Barta bounds for the 3pσ level of LiH³⁺ at R = 2.5

An electron in ℝ³ has H = −½Δ − 3/r_A − 1/r_B in atomic units, with A and B fixed 2.5 apart. With ξ = (r_A+r_B)/2.5 and η = (r_B−r_A)/2.5, 3pσ is f(ξ)g(η), where f has one node and g has one node. We enclose its energy E without any integral.

Bounds are rounded outwards (lower ones down, upper ones up). Gaps come from the printed bounds.

For E = −(8/25)p², 2r_Ar_B(H−E) acts on fg as the sum of
X = −(ξ²−1)∂² − 2ξ∂ + p²(ξ²−1) − 10ξ and Y = −(1−η²)∂² + 2η∂ + p²(1−η²) − 5η.
X's second eigenvalue α and Y's second β grow with p and cancel at 3pσ, so α + β ≥ 0 at some p proves E ≥ −(8/25)p². Barta's inequality, applied between the nodes, keeps them within the ranges of Xf/f and Yg/g for trial functions with the right numbers of nodes. These ratios have poles unless Xf and Yg vanish at the nodes.

From below, take p = 1.63, t = (ξ−1)/(ξ+1) in [0,1), and f = (ξ+1)^(2.07) e^(−1.63ξ)h(t). Then Xf/f has the term (3.26×3.07 − 10)ξ ≥ 0.0082, and the rest is −8.818 − 4.285t − [t(1−t)²h″ + (1 − 4.38t − 3.14t²)h′]/h. Put h = (t−0.206)exp(∫v dt) with v ≈ 0.137, which makes Xf vanish at 0.206. That makes the rest
−4.101 − 0.074t + 0.193t² − 0.019t³,
whose turning and end values are −4.101 at t = 0, −4.108 at 0.20 and −4.000 at 1. Adding the ξ term's 0.0082, α ≥ −4.10.
Put g = (η−0.71)exp(∫v dη) with v = ℓ + (η−0.71)(0.26), where ℓ ≈ 1.432 has the least degree that makes Yg vanish at 0.71. Then Yg/g = 2.657 − 5η − 2.657η² − (1−η²)(1.815 + 0.649η + 0.068η²) + 2η(1.247 + 0.26η) − (−3.513 − 2.863η − 0.52η²), the last bracket coming from differentiating the factor (η−0.71). That is
4.355 − 0.291η + 0.131η² + 0.649η³ + 0.068η⁴,
whose turning and end values are 4.195 at η = −1, 4.456 at −0.48, 4.297 at 0.32 and 4.911 at 1. So β ≥ 4.19, α + β ≥ 0.09, and E ≥ −(8/25)(1.63)² ≥ −0.851. Here and below, coefficients are shown rounded, but each step and value uses the exact ones.

From above, take p = 1.596, and f = (ξ+1)^(2.1328) e^(−1.596ξ)h(t). Then Xf/f has the term (3.192×3.1328 − 10)ξ ≤ −0.0001024, and the rest is −8.9407 − 4.5488t − [t(1−t)²h″ + (1 − 4.1184t − 3.2656t²)h′]/h. Put h = (t−0.21529)exp(∫v dt) with v ≈ 0.1434, which makes Xf vanish at 0.21529. That makes the rest
−4.4392 − 0.2017t + 0.2225t² − 0.0206t³,
whose turning and end values are −4.4392 at t = 0, −4.4870 at 0.49 and −4.4388 at 1. Adding the ξ term's −0.0001024, α ≤ −4.438.
Put g = (η−0.6977)exp(∫v dη) with v = ℓ + (η−0.6977)(0.1631), where ℓ ≈ 1.3595 has the least degree that makes Yg vanish at 0.6977. Then Yg/g = 2.5472 − 5η − 2.5472η² − (1−η²)(1.7148 + 0.4063η + 0.0266η²) + 2η(1.2457 + 0.1631η) − (−3.5708 − 2.7189η − 0.3262η²)
= 4.4032 − 0.1960η − 0.2066η² + 0.4063η³ + 0.0266η⁴,
whose turning and end values are 4.0129 at η = −1, 4.4332 at −0.27, 4.3023 at 0.58 and 4.4335 at 1. So β ≤ 4.434, α + β ≤ −0.004, and E ≤ −(8/25)(1.596)² ≤ −0.8151.

At p = 1.63, α's floor −4.10 becomes −5.53 with the node 0.206 at 0.196 and −4.53 with the node 0.206 at 0.216. At p = 1.63, β's floor 4.19 becomes 3.39 with the node 0.71 at 0.66, 3.45 with the node 0.71 at 0.76 and 3.30 without the coefficient 0.26. Without (ξ+1)^(2.07), Xf/f would fall like −6.74ξ and give no bound.

Tuning p, the nodes and the polynomials in the two exponents, of the listed degrees in t and η, gives these bounds on E. It starts from a fit to the finite-difference results below. The slack is how far the floors lie under α and β at the true p.
degrees | lower | upper | gap/(−E) | slack under α, β | time
1, 1 | −0.889 | −0.799 | 11% | 0.009, 0.7 | 0.1 s
1, 2 | −0.837 | −0.815 | 2.7% | 0.009, 0.2 | 0.1 s
2, 3 | −0.8248 | −0.8218 | 0.36% | 0.0008, 0.02 | 0.1 s
2, 4 | −0.82345 | −0.82319 | 0.032% | 0.0008, 0.001 | 0.1 s
3, 5 | −0.823308 | −0.823250 | 0.0070% | 4×10⁻⁶, 0.0003 | 0.2 s
4, 7 | −0.8232853 | −0.8232824 | 0.00035% | <10⁻⁶, 1×10⁻⁵ | 0.2 s
5, 9 | −0.823284234 | −0.823284134 | 1.2×10⁻⁵% | <10⁻⁶, <10⁻⁶ | 0.2 s

Finite differences, uncertified, give E ≈ −0.823284 and α = −β ≈ −4.377, with f vanishing at t ≈ 0.213 and g vanishing at η ≈ 0.697.